A one-dimensional cluster A₃BC with contact forces

The real line holds three bosons A of mass 1, one particle B of mass 4 and one particle C of mass 2. H = Σpᵢ²/2mᵢ + Σgᵢⱼδ(xᵢ − xⱼ) over ten pairs (ħ = 1), where g(AA) = −4, g(AB) = −1, g(AC) = 0 and g(BC) = −3. Is A₃BC stable, and where is the bottom E of its spectrum?

Decimal bounds, including those on the margin of stability, are rounded outwards (lower ones down, upper ones up). Percentages come from the printed bounds.

A pair of reduced mass μ has the cusp exp(−κ|x|), with κ = −μg: κ(AA) = 4 × 1/2 = 2, κ(AB) = 1 × 4/5 = 4/5, κ(AC) = 0 × 2/3 = 0 and κ(BC) = 3 × 4/3 = 4. So A₂ is bound at −½ × 2 × 4 = −4, AB is bound at −½ × 4/5 × 1 = −2/5 and BC is bound at −½ × 4 × 3 = −6.

Hall–Post: the internal kinetic energy is the sum of the pairs' relative ones with weights (mᵢ + mⱼ)/9, and each weight divides that pair's energy. That gives E ≥ −3 × 4/(2/9) − 3 × (2/5)/(5/9) − 6/(2/3) = −1629/25 = −65.1600.

Barta: E is at least the least Hψ/ψ of any positive ψ. The product ψ of the ten cusps cancels every δ, and decays in each gap at the rate a = Σκ of the pairs spanning it. With vᵢ = −∂ᵢ ln ψ/mᵢ, the ten orderings up to reflection have
ordering | a | v | Hψ/ψ = −Σ½mv² | probability
AAABC | 24/5, 28/5, 12/5, 4 | −24/5, −4/5, 16/5, −2/5, 2 | −532/25 | 1/3
AAACB | 24/5, 28/5, 12/5, 32/5 | −24/5, −4/5, 16/5, −2, 8/5 | −652/25 | 5/24
AABAC | 24/5, 28/5, 44/5, 4 | −24/5, −4/5, −4/5, 24/5, 2 | −716/25 | 1/11
AABCA | 24/5, 28/5, 44/5, 24/5 | −24/5, −4/5, −4/5, 2, 24/5 | −716/25 | 5/66
AACAB | 24/5, 28/5, 48/5, 32/5 | −24/5, −4/5, −2, 16/5, 8/5 | −652/25 | 5/96
AACBA | 24/5, 28/5, 48/5, 24/5 | −24/5, −4/5, −2, 6/5, 24/5 | −756/25 | 5/72
ABAAC | 24/5, 48/5, 44/5, 4 | −24/5, −6/5, 4/5, 24/5, 2 | −756/25 | 7/132
ABACA | 24/5, 48/5, 44/5, 24/5 | −24/5, −6/5, 4/5, 2, 24/5 | −756/25 | 35/792
ACAAB | 24/5, 44/5, 48/5, 32/5 | −24/5, −2, −4/5, 16/5, 8/5 | −652/25 | 35/1056
BAAAC | 32/5, 48/5, 44/5, 4 | −8/5, −16/5, 4/5, 24/5, 2 | −652/25 | 7/176
The least value, in AACBA, ABAAC and ABACA, proves E ≥ −756/25 = −30.2400. The probabilities go as 1/Πa, and averaging gives E ≤ −128/5 = −25.6000.

The v need not be a gradient. Squaring ∂ᵢ + mᵢvᵢ proves E ≥ −max Σ½mv² whenever the separation speeds of two neighbours, before and after their exchange, add up to at least −2g: 8 for AA, 2 for AB, 0 for AC and 6 for BC. The optimum rounds to this, with v reversed and negated in mirror images.
ordering | v | Σ½mv²
AAABC | −5.51, −1.51, 2.49, −0.16, 2.6 | 26.23135
AAACB | −5.19, −1.19, 2.81, −1.56, 1.68 | 26.20255
AABAC | −5, −1, −0.54, 4.11, 2.04 | 26.19085
AABCA | −4.76, −0.76, −0.74, 2.15, 4.22 | 26.2395
AACAB | −5.06, −1.06, −1.78, 2.59, 1.78 | 26.22285
AACBA | −4.71, −0.71, −1.85, 1.26, 4.07 | 26.22425
ABAAC | −4.51, −1.07, 0.47, 4.47, 1.92 | 26.24715
ABACA | −4.32, −1.2, 0.78, 1.92, 4.47 | 26.19225
ACAAB | −4.89, −1.87, −1.15, 2.85, 1.73 | 26.16125
BAAAC | −1.64, −3.08, 0.92, 4.92, 1.9 | 26.2588
In AAABC, for instance, AA has 2 × 4 = 8, AB has −2.65 + 4.65 = 2 with AABAC and BC has 2.76 + 3.24 = 6 with AAACB. Hence E ≥ −26.2588.

For an upper bound, let the rate in a gap depend freely on the two groups that it separates: a = 4.9 for A–A₂BC, 6.8 for B–A₃C, 4.5 for C–A₃B, 6.1 for A₂–ABC, 9.6 for AB–A₂C, 8.9 for AC–A₂B and 3.5 for BC–A₃.
ordering | probability | v | Σ½mv² | contacts Σga
AAABC | 0.2620 | −4.9, −1.2, 2.6, −0.25, 2.25 | 21.29 | −19.6 − 24.4 − 3.5 − 13.5 = −61
AAACB | 0.1734 | −4.9, −1.2, 2.6, −1.65, 1.7 | 24.61 | −19.6 − 24.4 − 20.4 = −64.4
AABAC | 0.1030 | −4.9, −1.2, −0.7, 4.4, 2.25 | 28.45 | −19.6 − 6.1 − 8.9 = −34.6
AABCA | 0.0946 | −4.9, −1.2, −0.7, 2, 4.9 | 29.71 | −19.6 − 6.1 − 26.7 = −52.4
AACAB | 0.0632 | −4.9, −1.2, −1.75, 2.8, 1.7 | 25.49 | −19.6 − 6.8 = −26.4
AACBA | 0.0877 | −4.9, −1.2, −1.75, 1.175, 4.9 | 30.55 | −19.6 − 28.8 − 4.9 = −53.3
ABAAC | 0.0655 | −4.9, −1.175, 0.7, 4.4, 2.25 | 29.75 | −4.9 − 9.6 − 35.6 = −50.1
ABACA | 0.0601 | −4.9, −1.175, 0.7, 2, 4.9 | 31.02 | −4.9 − 9.6 = −14.5
ACAAB | 0.0433 | −4.9, −2, −0.7, 2.8, 1.7 | 25.95 | −38.4 − 6.8 = −45.2
BAAAC | 0.0472 | −1.7, −2.8, 0.7, 4.4, 2.25 | 24.69 | −6.8 − 38.4 − 35.6 = −80.8
The unrounded entries give E ≤ −25.9550, and sums of 3, 8 and 24 such functions, with identical particles told apart and then symmetrized, give −26.0027, −26.0591 and −26.0921 (3.8 s).

Against E ≤ −26.0921, relative gaps are 150% for Hall–Post, 16% for Barta and 0.49% for the unrounded v, whose bound is −26.2189 (0.10 s). Uncertified, the optimum's multipliers (and the trial state) give probability 0.207 (0.234) to AAABC, 0.160 (0.163) to AAACB and 0.115 (0.107) to AABAC, the trial state's three likeliest orderings, while ⟨δ⟩ is 2.81 (2.79) for AA, 2.21 (2.16) for AB, 1.65 (1.67) for AC and 4.05 (4.05) for BC.

The same bound on the fragments gives thresholds of −22 for BC + A₃, at least −20.0182 for C + A₃B, at least −16.0001 for B + A₃C, at least −11.8216 for A + A₂BC, at least −10.4266 for A₂ + ABC, at least −5.7232 for AC + A₂B and at least −4.4001 for AB + A₂C. So A₃BC is stable, by at least 4.0921 and at most 4.2189, against BC + A₃.